Free energy of a lattice gas with plaquette interactions

Each site of the infinite square lattice is empty (0) or occupied (1). Every 2×2 block has Boltzmann weight 1 with just an adjacent pair, just a diagonal pair or four particles; 2 with three particles; and is otherwise forbidden. Bound κ = lim Z^(1/N), where Z sums these weights on a rectangle of N sites with free boundaries. The free energy per site is −kT ln κ.

Bounds are rounded outwards (lower ones down, upper ones up). Gaps and percentages come from the printed numbers.

Let λₙ and μₙ be the growth factors of Z per row on an open strip and on a cylinder, with rows of n sites. Building Z column by column instead uses a matrix S that is symmetric, because the weights are mirror symmetric. Rayleigh's principle for S, with half of a strip as trial vector, gives κ^(n−m) ≥ λₙ/λₘ for odd m < n, and tr Sⁿ gives κⁿ ≤ μₙ for even n (Calkin–Wilf).

Each growth factor is the top eigenvalue of a transfer matrix T. Rows equivalent under spatial symmetry form one class, as do those joined by a slash, which continue alike. Entry (i, j) sums the weights of all rows of class j that can follow one of class i. Rows that are forbidden, or that nothing can follow, are left out.

Strip of 1, on 0, 1: T = [1 1; 1 1], so λ₁ = 2.
Strip of 2, on 00, 01, 11: T = [0 0 1; 0 2 2; 1 4 1] has the characteristic factor x³ − 3x² − 7x + 2, so λ₂ ≈ 4.4669.
Cylinder of 2, joined both ways round, on 00, 01, 11: T = [0 0 1; 0 2 4; 1 8 1] has the characteristic factor x³ − 3x² − 31x + 2, so μ₂ ≈ 7.2423.
Strip of 3, on 000, 001, 010/101, 011, 111: T = [0 0 0 0 1; 0 0 0 1 2; 0 0 2 4 4; 0 1 4 5 2; 1 4 8 4 1] maps (5, 14, 44, 47, 57) to (57, 161, 504, 539, 658), so 57/5 ≤ λ₃ ≤ 658/57. Numerically, λ₃ ≈ 11.485.
Cylinder of 3, on 000, 001, 011, 111: T = [0 0 0 1; 0 0 1 4; 0 1 9 4; 1 12 12 1] maps (14, 67, 160, 203) to (203, 972, 2319, 2941), so 2941/203 ≤ μ₃ ≤ 972/67. Numerically, μ₃ ≈ 14.493.
Strip of 4, on 0000, 0001, 0010, 0011, 0101, 0110, 0111, 1001, 1011, 1111: T = [0 0 0 0 0 0 0 0 0 1; 0 0 0 0 0 0 1 0 0 2; 0 0 0 0 0 0 2 0 1 4; 0 0 0 1 0 0 4 0 2 2; 0 0 0 0 2 2 8 0 4 8; 0 0 0 0 4 1 4 1 8 4; 0 1 2 4 8 2 5 2 10 2; 0 0 0 0 0 1 4 0 0 4; 0 0 1 2 4 4 10 0 5 4; 1 4 8 4 16 4 4 4 8 1] maps (5, 14, 32, 35, 100, 85, 113, 39, 109, 142) to (142, 397, 903, 989, 2846, 2416, 3205, 1105, 3085, 4019), so 903/32 ≤ λ₄ ≤ 2846/100. Numerically, λ₄ ≈ 28.355.
Cylinder of 4, on 0000, 0001, 0011, 0101, 0111, 1111: T = [0 0 0 0 0 1; 0 0 0 0 1 4; 0 0 1 0 8 4; 0 0 0 2 16 16; 0 1 8 8 25 4; 1 16 16 32 16 1] maps (7, 33, 70, 203, 209, 287) to (287, 1357, 2890, 8342, 8590, 11782), so 287/7 ≤ μ₄ ≤ 2890/70. Numerically, μ₄ ≈ 41.098.
Cylinder of 6, on 000000, 000001, 000011, 000101, 000111, 001001, 001011, 001111, 010101, 010111, 011011, 011111, 111111: T = [0 0 0 0 0 0 0 0 0 0 0 0 1; 0 0 0 0 0 0 0 0 0 0 0 1 4; 0 0 0 0 0 0 0 1 0 0 0 8 4; 0 0 0 0 0 0 0 0 0 1 0 12 16; 0 0 0 0 1 0 0 8 0 4 0 24 4; 0 0 0 0 0 0 0 0 0 0 1 8 16; 0 0 0 0 0 0 1 4 0 8 4 40 16; 0 0 1 0 8 0 8 24 0 32 4 40 4; 0 0 0 0 0 0 0 0 2 24 12 96 64; 0 0 0 1 4 0 16 32 8 57 24 108 16; 0 0 0 0 0 1 16 8 8 48 33 72 16; 0 1 8 12 24 4 80 40 32 108 36 57 4; 1 24 24 96 24 48 192 24 128 96 48 24 1], so μ₆ ≈ 251.42.

Each eigenvalue lies between a Rayleigh quotient and the largest ratio (Tv)ᵢ/vᵢ of a positive vector (Collatz–Wielandt), and what follows uses those enclosures unrounded, or the exact values. The table skips some odd n, takes the best m, and gives the least gap so far in ln κ over the estimated entropy, Δ ≈ 0.45 per site.
n | m | κ ≥ | κ ≤ | gap/Δ | time
2 | 1 | 2.2334 | 2.6912 | 41% | <0.01 s
3 | 1 | 2.3963 | – | 26% | <0.01 s
4 | 3 | 2.4687 | 2.5320 | 5.6% | <0.01 s
5 | 3 | 2.4992 | – | 2.9% | <0.01 s
6 | 3 | 2.4978 | 2.5123 | 1.2% | <0.01 s
8 | 5 | 2.5045 | 2.5088 | 0.38% | <0.01 s
10 | 7 | 2.5067 | 2.5081 | 0.12% | <0.01 s
12 | 9 | 2.50743 | 2.50783 | 0.035% | 0.03 s
14 | 11 | 2.50766 | 2.50779 | 0.012% | 0.1 s
15 | 13 | 2.507741 | – | 0.0043% | 0.1 s
16 | 13 | 2.507736 | 2.507777 | 0.0032% | 0.5 s

Parity matters here: λ₃/λ₂ = 2.571 exceeds κ and μ₃^(1/3) = 2.438 is below κ. In ln κ, the row n = 4 lies 3.5% of Δ below the best lower bound and 2.1% above the best upper one, whereas the naive λ₄^(1/4) = 2.308 lies 18% below the lower.

Altogether 2.507741 ≤ κ ≤ 2.507777, so 0.919382 ≤ ln κ ≤ 0.919397. Averaging each interaction independently, like Pauling, gives κ ≈ 2 × 15/16 = 1.8750, whose logarithm lies 65% of Δ below the lower bound.